Building a superpotential for a regularized Yukawa well, one function at a time

In the continuum in three dimensions, H = −∇² + V(r) (ħ = 1, mass ½), with V(r) = −80(e^(−r) − e^(−3r))/r. Bound the lowest level E with ℓ = 3 by factorizing H. Errors are relative to the binding energy.

Bounds are rounded outwards (lower ones down, upper ones up). Errors come from the printed numbers, unless stated otherwise.

For ℓ = 3 and any φ(r), let A = d/dr − 4/r + φ. On reduced radial functions H = A†A + L, where L = V + φ′ + 8φ/r − φ², so E ≥ inf L (Barta), as A†A ≥ 0. If the solution of Au = 0 has a finite norm and energy, it gives the upper bound ⟨L⟩. Maximizing inf L is a convex problem. Of 27 candidate terms, each step adds the one that does best and can be rounded and proved in interval arithmetic, with near ties going to the shorter formula. A few of the others, picked by rank, are compared with it, using unrounded and uncertified optima. The tables give each step's bounds, L at a few radii, and the time to round and prove the lower bound. Errors are measured from the middle of the node count's interval.

1. Alone, 1/(2 + r) leaves an error of 31%. Using e^(−0.5r) instead would make it 1.2 times as large, and using r/(0.25 + r²) instead would make it 1.3 times as large. With φ = 14/(2 + r), L = 112/(r(2 + r)) − 210/(2 + r)² − 80e^(−r)/r + 80e^(−3r)/r ≥ −12.66, tightest at r ≈ 0.78. Here u = r⁴ (2 + r)⁻¹⁴.
2. Adding 1/(1 + r) removes 99% of the error. That gain would be 95% as large with e^(−2r), 70% with r/√(1 + r²) and under 1% with 1/r. With φ = 55/(2 + r) − 26.87/(1 + r), L = −214.96/(r(1 + r)) + 440/(r(2 + r)) − 695.1269/(1 + r)² + 2955.7/((1 + r)(2 + r)) − 3080/(2 + r)² − 80e^(−r)/r + 80e^(−3r)/r ≥ −9.676, tightest at r ≈ 0.70 and 1.5. Here u = r⁴ (2 + r)⁻⁵⁵ (1 + r)^(26.87).
3. Adding 1/(0.5 + r) removes 83% of the error. That gain would be 97% as large with r/(0.25 + r²), 65% with a constant and under 1% with 1/r. With φ = 50.9/(2 + r) − 21.58/(1 + r) − 1.932/(0.5 + r), φ′ = −50.9/(2 + r)² + 21.58/(1 + r)² + 7.728/(1 + 2r)² and L ≥ −9.6399, tightest at r ≈ 0.61 and 1.1.
4. Adding r e^(−0.25r²) removes 93% of the error. That gain would be 35% as large with r/√(0.25 + r²). With φ = 55.8/(2 + r) − 25.56/(1 + r) − 1.1353/(0.5 + r) − 0.22094r e^(−0.25r²), φ′ = −55.8/(2 + r)² + 25.56/(1 + r)² + 4.5412/(1 + 2r)² + 0.11047(r² − 2)e^(−0.25r²) and L ≥ −9.63305, tightest at r ≈ 0.82 and 1.4.

A validated node count gives −9.63252581 < E < −9.63252580.
step | lower | error | upper | error | L(0.4) | L(0.64) | L(0.91) | L(1.2) | L(2) | time
1 | −12.66 | 31% | −8.76 | 9.1% | 6.38 | −11.43 | −12.16 | −9.60 | −4.44 | 30 ms
2 | −9.676 | 0.45% | −9.63209 | 0.0045% | −9.055 | −9.667 | −9.652 | −9.658 | −9.569 | 60 ms
3 | −9.6399 | 0.077% | −9.632439 | 0.00090% | −9.6224 | −9.6394 | −9.6379 | −9.6387 | −9.400 | 0.2 s
4 | −9.63305 | 0.0054% | −9.6325244 | 0.000015% | −9.63248 | −9.63270 | −9.63298 | −9.63277 | −9.6136 | 0.2 s

Refitting without one term multiplies the final unrounded error by 210 (1/(2 + r)), 120 (1/(1 + r)), 69 (1/(0.5 + r)) and 14 (r e^(−0.25r²)). At step 4 the dual optimum (uncertified), the lowest-energy distribution that these terms can't rule out, puts probabilities 0.09, 0.64 and 0.27 at r ≈ 0.44, 0.82 and 1.4. Its ⟨r⟩ ≈ 0.942 and ⟨V⟩ ≈ −31.9 compare with the true 0.940 and −32.0.